Barta and Temple with polynomials for a linear-plus-quadratic potential in a disc

(a) A particle in the unit disc, with ψ = 0 on the boundary, has H = −∇² + V with V = 12r + 30r² (ħ²/2m = 1). E₀ is its lowest energy with angular momentum ℓ = 1. Enclose E₀.
(b) As in (a), with V = 20r + 30r².

Bounds are rounded outwards (lower ones down, upper ones up), the second level without V is rounded down, and energy variances are rounded up. Gaps and percentages come from the rounded numbers as printed.

(a) Writing ψ = re^(iθ)f(r) makes f a radial function in 4 dimensions, with ∇²f = f″ + 3f′/r and weight r³.

If f > 0 inside, Barta's inequality gives E₀ ≥ inf U, where U = Hf/f.

For f = (1 − r)(1 − 3r/5) = 1 − 8r/5 + 3r²/5, Hf = 24/(5r) − 24/5 + 12r + 54r²/5 − 204r³/5 + 18r⁴, and
  r(5 − 3r)(U − 25) = 24 − 125r + 135r² + 114r³ − 90r⁴ = (r − 1/3)²[(1 − r)(36 + 90r) + 81] + 64(r − 53/128)² + 7/256 ≥ 0
so E₀ ≥ 25.

For f = (1 − r)(1 − 3r/2 + 2r²/3) = 1 − 5r/2 + 13r²/6 − 2r³/3, Hf = 15/(2r) − 52/3 + 22r − 49r³ + 57r⁴ − 20r⁵, and
  r(1 − r)(6 − 9r + 4r²)(U − 26) = 45 − 260r + 522r² − 338r³ − 190r⁴ + 342r⁵ − 120r⁶ = (r − 1/2)²[(1 − r)[(1 − r)[(1 − r)(138 + 120r) + 8] + 43/2] + 71/48] + (289/48)(r − 23/34)² ≥ 0
so E₀ ≥ 26.

Without V the second level of this sector is j² > 49, with j the second zero of the Bessel function of order 1. As
  V = 12r + 30r² ≥ 0
H's second level is E₁ ≥ 49 = ρ. If E₁ ≥ ρ, then (H − E₀)(H − ρ) ≥ 0, so a state of mean energy η < ρ and variance σ² gives Temple's bounds η − σ²/(ρ − η) ≤ E₀ ≤ η.

For f = 1 − 7r/4 + 3r²/4, (H − 30)f = 21/(4r) − 36 + 129r/2 − 27r²/2 − 87r³/2 + 45r⁴/2. Averaging over the normalized measure, ⟨rⁿ⟩ = 4/(n + 4). Then
  ‖f‖² = ⟨1 − 7r/2 + 73r²/16 − 21r³/8 + 9r⁴/16⟩ = 1 − 14/5 + 73/24 − 3/2 + 9/32 = 11/480
  (f, (H − 30)f) = ⟨21/(4r) − 723/16 + 2103r/16 − 1227r²/8 + 57r³/2 + 177r⁴/2 − 72r⁵ + 135r⁶/8⟩ = 7 − 723/16 + 2103/20 − 409/4 + 114/7 + 177/4 − 32 + 27/4 = −1/560
  ‖(H − 30)f‖² = ⟨441/(16r²) − 378/r + 7893/4 − 19143r/4 + 9351r²/2 + 6507r³/4 − 28197r⁴/4 + 4077r⁵ + 5139r⁶/4 − 3915r⁷/2 + 2025r⁸/4⟩ = 441/8 − 504 + 7893/4 − 19143/5 + 3117 + 6507/7 − 28197/8 + 1812 + 5139/10 − 7830/11 + 675/4 = 213/385
so η = 30 + (−1/560)/(11/480) = 2304/77 and σ² = (213/385)/(11/480) − (6/77)² < 24.2. Thus E₀ ≥ 2304/77 − 24.2/(49 − 2304/77) > 28.65.

So 28.65 ≤ E₀ ≤ 29.93, a gap of 8.0% of the kinetic energy (16.1). Numerically (uncertified) E₀ ≈ 29.769. On the same scale the lower bounds 25.00, 26.00 and 28.65 miss it by 30%, 23% and 7.0%, and the upper by 1.0%.

(b) For f = (1 − r)(1 − 3r/5) = 1 − 8r/5 + 3r²/5, Hf = 24/(5r) − 24/5 + 20r − 2r² − 36r³ + 18r⁴, and
  r(5 − 3r)(U − 250/9) = 24 − 1250r/9 + 550r²/3 + 90r³ − 90r⁴ = (r − 1/3)²[(1 − r)(60 + 90r) + 460/3] + 8/27 ≥ 0
so E₀ ≥ 250/9 > 27.77.

For f = (1 − r)(1 − 13r/8 + 3r²/4) = 1 − 21r/8 + 19r²/8 − 3r³/4, Hf = 63/(8r) − 19 + 125r/4 − 45r²/2 − 125r³/4 + 225r⁴/4 − 45r⁵/2, and
  r(1 − r)(8 − 13r + 6r²)(U − 89/3) = 63 − 1168r/3 + 873r² − 2231r³/3 − 72r⁴ + 450r⁵ − 180r⁶ = (r − 5/6)²[(r − 1/2)²[(1 − r)(210 + 180r) + 76] + 32(r − 37/48)² + 13/72] + (1/2)(r − 7/72)² + 5/384 ≥ 0
so E₀ ≥ 89/3 > 29.66.

As
  V = 20r + 30r² ≥ 0
H's second level is E₁ ≥ 49 = ρ.

For f = 1 − 7r/4 + 3r²/4, (H − 34)f = 21/(4r) − 40 + 159r/2 − 61r²/2 − 75r³/2 + 45r⁴/2. Averaging over the normalized measure, ⟨rⁿ⟩ = 4/(n + 4). Then
  ‖f‖² = ⟨1 − 7r/2 + 73r²/16 − 21r³/8 + 9r⁴/16⟩ = 1 − 14/5 + 73/24 − 3/2 + 9/32 = 11/480
  (f, (H − 34)f) = ⟨21/(4r) − 787/16 + 2455r/16 − 1597r²/8 + 151r³/2 + 261r⁴/4 − 135r⁵/2 + 135r⁶/8⟩ = 7 − 787/16 + 491/4 − 1597/12 + 302/7 + 261/8 − 30 + 27/4 = −1/336
  ‖(H − 34)f‖² = ⟨441/(16r²) − 420/r + 9739/4 − 26721r/4 + 16733r²/2 − 6453r³/4 − 27329r⁴/4 + 5865r⁵ + 135r⁶/4 − 3375r⁷/2 + 2025r⁸/4⟩ = 441/8 − 560 + 9739/4 − 26721/5 + 16733/3 − 6453/7 − 27329/8 + 7820/3 + 27/2 − 6750/11 + 675/4 = 739/1155
so η = 34 + (−1/336)/(11/480) = 2608/77 and σ² = (739/1155)/(11/480) − (10/77)² < 28. Thus E₀ ≥ 2608/77 − 28/(49 − 2608/77) > 32.01.

So 32.01 ≤ E₀ ≤ 33.88, a gap of 11% of the kinetic energy (16.7). Numerically (uncertified) E₀ ≈ 33.593. On the same scale the lower bounds 27.77, 29.66 and 32.01 miss it by 35%, 24% and 9.5%, and the upper by 1.7%.